The scattering length of the tail 1/r⁶ + 4/r¹² outside a hard core in the s wave, bounded by its Born series

In the continuum in three dimensions, H = −∇² + g v(r) (ħ = 1, mass ½), with v(r) = 1/r⁶ + 4/r¹² outside a hard core at r = 1, where the wavefunction vanishes. At zero energy and ℓ = 0 the radial function R approaches 1 − a/r. How tightly do N Born terms confine a at g = 200 and g = −17, and what changes with ℓ = 1?

Bounds are rounded outwards (lower ones down, upper ones up), as is the limit on the eigenvalues x, but coefficients in formulas go to the nearest. Percentages, except shares of μ, come from the printed numbers.

Expand r R = Σ(−g)ⁿfₙ from the free solution f₀ = r − 1. Later orders are bounded and solve −fₙ₊₁″ = v fₙ with fₙ₊₁(1) = 0. Then a = 1 + m₀g − m₁g² + m₂g³ − …, with mₙ = fₙ₊₁(∞).

v f₀ = 1/r⁵ − 1/r⁶ + 4/r¹¹ − 4/r¹²
f₁ = 41/990 − 1/(12r³) + 1/(20r⁴) − 2/(45r⁹) + 2/(55r¹⁰)
m₀ = 41/990 ≈ 0.04141414
v f₁ = 41/(990r⁶) − 1/(12r⁹) + 1/(20r¹⁰) + 82/(495r¹²) − 17/(45r¹⁵) + 13/(55r¹⁶) − 8/(45r²¹) + 8/(55r²²)
f₂ = 644453/376576200 − 41/(19800r⁴) + 1/(672r⁷) − 1/(1440r⁸) − 41/(27225r¹⁰) + 17/(8190r¹³) − 13/(11550r¹⁴) + 2/(4275r¹⁹) − 2/(5775r²⁰)
m₁ = 644453/376576200 ≈ 0.001711348
m₂ ≈ 0.00008819625, m₃ ≈ 4.710081×10⁻⁶, m₄ ≈ 2.534184×10⁻⁷, m₅ ≈ 1.365785×10⁻⁸, m₆ ≈ 7.363750×10⁻¹⁰

These are moments of a positive measure μ on the eigenvalues x of the Birman–Schwinger kernel K = √v (−∇²)⁻¹ √v, and a − 1 = ∫ g dμ/(1 + gx). Here Tr K = 19/220 ≈ 0.086364 and Tr K² = 2383/762300 ≈ 0.0031261, which exceeds each x², so 0 < x < 1/17.8. For g > −17.8, Jensen's inequality for dμ shows that 1 + (41g/990)/(1 + 0.0413228g) is below a for repulsion and above it for attraction. For x dμ it gives a ≤ 1 + 41g/990 − 0.00171135g²/(1 + 0.0515361g). For (1 − 17.8x)dμ, whose mean is (m₁ − 17.8m₂)/(m₀ − 17.8m₁) ≈ 0.0129157, it gives a ≥ 1 + 0.0142217g/(1 + 0.0129157g) + 0.0271924g/(1 + 5g/89). With m₀m₂ − m₁² ≈ 7.2386×10⁻⁷, m₀m₃ − m₁m₂ ≈ 4.4129×10⁻⁸ and m₁m₃ − m₂² ≈ 2.8201×10⁻¹⁰, the two-point Gauss rule sharpens the first formula to 1 + (41g/990 + 0.000813430g²)/(1 + 0.0609642g + 0.000389593g²). Decimals are shown rounded, while these formulas, the Born sums and the bounds use unrounded ones. The tables use such rules for N moments, fixing nodes at the ends of the range as needed (Radau, Lobatto), and gaps are relative to a − 1 as found by direct integration.

At g = 200 the series diverges, its radius being below m₀/m₁ ≈ 24.20:
N | Born sum | lower | upper | gap
1 | 9.283 | 1.67 | 9.29 | 492%
2 | −59.17 | 1.89 | 3.69 | 116%
3 | 646.4 | 2.23 | 3.23 | 65%
4 | −6890 | 2.41 | 2.97 | 36%
5 | 74200 | 2.44 | 2.607 | 11%
6 | −799900 | 2.536 | 2.598 | 4.0%
7 | 8626000 | 2.5385 | 2.5514 | 0.83%
Direct integration (uncertified) gives 2.5483, so the upper bound has 75% of the slack at N = 4.

At g = −17 the sector has no bound state, since 17 < 17.8:
N | Born sum | lower | upper | gap
1 | 0.2960 | −14.67 | 0.30 | 236%
2 | −0.1986 | −10.71 | −1.36 | 147%
3 | −0.6319 | −9.60 | −3.69 | 93%
4 | −1.025 | −8.89 | −5.15 | 59%
5 | −1.385 | −7.10 | −5.327 | 28%
6 | −1.715 | −5.59 | −5.34084 | 3.9%
7 | −2.017 | −5.353 | −5.341374 | 0.18%
Direct integration (uncertified) gives −5.341395, so the four-term sum misses by 68% and the Gauss rule by 3.0%.

With ℓ = 1, R approaches r − a/r², r²R = Σ(−g)ⁿfₙ, f₀ = r³ − 1 and −fₙ₊₁″ + 2fₙ₊₁′/r = v fₙ with fₙ₊₁(1) = 0:
v f₀ = 1/r³ − 1/r⁶ + 4/r⁹ − 4/r¹²
f₁ = 219/910 − 1/(4r) + 1/(28r⁴) − 2/(35r⁷) + 2/(65r¹⁰)
m₀ = 219/910 ≈ 0.2406593
m₁ ≈ 0.003615972, m₂ ≈ 0.0001233206, m₃ ≈ 4.605829×10⁻⁶
Now Tr K = 121/1820 ≈ 0.066484 and Tr K² = 1149851/712331620 ≈ 0.0016142, so 0 < x < 1/24. For g > −24, 1 + 0.171423g/(1 + 0.00426497g) + 0.0692366g/(1 + g/24) ≤ a ≤ 1 + 219g/910 − 0.00361597g²/(1 + 0.0341044g). At g = 200 that is 20.9 ≤ a ≤ 30.7, around the integrated 26.3, a gap of 39% instead of 65%. The Gauss rule 1 + (219g/910 + 0.00598709g²)/(1 + 0.0399031g + 0.0000871269g²) gives a ≥ 24.0. Numerically, the largest x is 1/26.11 instead of 1/18.55, and its share of μ 34% instead of 72%.